Exactly solvable pieces for the spin-1 Heisenberg model on a five-coordinated trigonal net, J = (1/2, 1, 1/3)

Spins 1 sit on an infinite five-coordinated trigonal net. Its 3D cell has six sites (A1 to A6), and A6(0,1,0) is A6 shifted by (0,1,0) cells. Each cell's 15 bonds form three symmetry classes:
class 1, J₁ = 1/2: A1–A3, A2–A6(0,1,0), A4–A5 (making dimers)
class 2, J₂ = 1: A1–A3(1,0,0), A1–A3(0,−1,0), A2–A6, A2–A6(−1,0,0), A4–A5(−1,0,0), A4–A5(−1,−1,0) (making chains)
class 3, J₃ = 1/3: A1–A2, A1–A2(0,−1,0), A3–A4, A3–A4(−1,0,0), A5–A6(0,0,1), A5–A6(1,1,1) (making chains)
H = Σ J Sᵢ·Sⱼ counts each bond once, with ħ = 1. Bound the ground-state energy per site, e.

Decimal bounds are rounded outwards (lower ones down, upper ones up). Gaps and percentages come from the printed numbers.

Let cₖ be the mean of ⟨S·S⟩ over class k. The classes have 1/2, 1 and 1 bonds per site, so e = (1/4)c₁ + c₂ + (1/3)c₃. An operator inequality on a small piece, averaged over its symmetry copies, constrains c₁, c₂ and c₃ in any state. Minimizing e under such constraints gives a lower bound. A piece's sites are numbered as listed, and a sum of spins shares its letter with its quantum number.

Single bonds allow −2 ≤ c₁, c₂, c₃ ≤ 1, so e ≥ −19/6, with the optimum c = (−2, −2, −2).

Stars.
(a) On the three-arm star {A1, A3, A3(1,0,0), A3(0,−1,0)}, K = S₂+S₃+S₄ and T = S₁+K give S₁·K = (1/2)T(T+1) − (1/2)K(K+1) − 1, with minimum −4 at (K, T) = (3, 2) (next −3 at (2, 1), then −2 at (1, 0)). Its bonds 1–2 (class 1) and 1–3, 1–4 (class 2) give c₁ + 2c₂ ≥ −4, which the last optimum's −6 violates.
(b) The three-arm star {A1, A2, A3(1,0,0), A3(0,−1,0)} has the levels of (a). Its bonds 1–3, 1–4 (class 2) and 1–2 (class 3) give 2c₂ + c₃ ≥ −4, which the last optimum's −6 violates.
(c) On the four-arm star {A1, A2, A2(0,−1,0), A3(1,0,0), A3(0,−1,0)}, K = S₂+S₃+S₄+S₅ and T = S₁+K give S₁·K = (1/2)T(T+1) − (1/2)K(K+1) − 1, with minimum −5 at (K, T) = (4, 3) (next −4 at (3, 2), then −3 at (2, 1)). Its bonds 1–4, 1–5 (class 2) and 1–2, 1–3 (class 3) give 2c₂ + 2c₃ ≥ −5, which the last optimum's −8 violates.
By (a), (b) and (c), e = (1/4)(c₁ + 2c₂) + (1/6)(2c₂ + c₃) + (1/12)(2c₂ + 2c₃) ≥ −1 − 2/3 − 5/12 = −25/12, now at c = (−1, −3/2, −1).

Complete multipartite pieces.
(d) On the square {A1, A4, A3, A3(1,0,0)} (opposite corners first), K = S₁+S₂, L = S₃+S₄ and T = K+L give K·L = (1/2)T(T+1) − (1/2)L(L+1) − (1/2)K(K+1), with minimum −6 at (K, L, T) = (2, 2, 0) (next −5 at (2, 2, 1)). Its bonds 1–3 (class 1), 1–4 (class 2) and 2–3, 2–4 (class 3) give c₁ + c₂ + 2c₃ ≥ −6, which the last optimum's −9/2 satisfies.
They gain nothing, as c = (−1, −3/2, −1) still satisfies the one inequality kept for these pieces.

Trial states give upper bounds.
Put A2, A3 and A5 down and A1, A4 and A6 up in every cell. Then 3 of 3, 6 of 6 and 6 of 6 bonds are antiparallel, so c = (−1, −1, −1) and e ≤ −19/12 < −1.5833.
On each antiparallel bond of class 1 or 2, with i up and j down, now apply exp(−2iθ SˣᵢSʸⱼ), and write s = sin θ, u = cos θ. These gates commute, and a partner of spin S shortens a site's mean spin by u^(2S). Summing 2S over a site's partners gives m = 6. With g = uᵐ⁻¹, a gated bond's ⟨S·S⟩ is multiplied by gᵢgⱼ + s(gᵢ + gⱼ), and any other's by u^(2S) for each partner that its ends don't share:
  c₁ = −u¹⁰ − 2su⁵
  c₂ = −u¹⁰ − 2su⁵
  c₃ = −u¹²
At s = 0.14, c ≈ (−1.17225, −1.17225, −0.88801) and e ≤ −1.7613.

Each row keeps the pieces above it, except in the last column. Gaps run from the exact fractions above to the −1.7613 of the gated state, relative to its magnitude.
pieces added | inequalities kept for these pieces (the strongest for each left side) | e ≥ | gap | e ≥ from these and single bonds
single bonds | 6 | −3.1667 | 80% | −3.1667
stars | 13 | −2.0834 | 18% | −2.0834
complete multipartite pieces | 1 | −2.0834 | 18% | −2.8334
The last column also rests on:
  for complete multipartite pieces, e = (1/12)c₁ + (5/6)c₂ + (1/6)(c₁ + c₂ + 2c₃) ≥ −1/6 − 5/3 − 1 = −17/6
Of the inequalities kept in all rows together, ten aren't printed above, as no bound in the table needs them.

So −2.0834 ≤ e ≤ −1.7613. The gated state leaves slack 0.4833 in (a), 0.7675 in (b) and 0.8795 in (c). Multiplied by 1/4, 1/6 and 1/12, that is 37.5%, 39.7% and 22.8% of the gap of 0.3221. With e ≤ −1.7613, the inequalities above force c₁ ≤ 0.955; c₂ ≤ −0.713; −1.761 ≤ c₃ ≤ 0.717.

Varying J₁ alone also uses:
  2c₂ ≥ −3, from equal weights on the two-arm star {A1, A3(1,0,0), A3(0,−1,0)}
  c₁ + 2c₂ + c₃ ≥ −5, from equal weights on the four-arm star {A1, A2, A3, A3(1,0,0), A3(0,−1,0)}
The bound is then a broken line:
J₁ | optimal c | e ≥
0 to 1 | (−1, −3/2, −1) | −11/6 − (1/2)J₁
1 to 2 | (−2, −1, −1) | −4/3 − J₁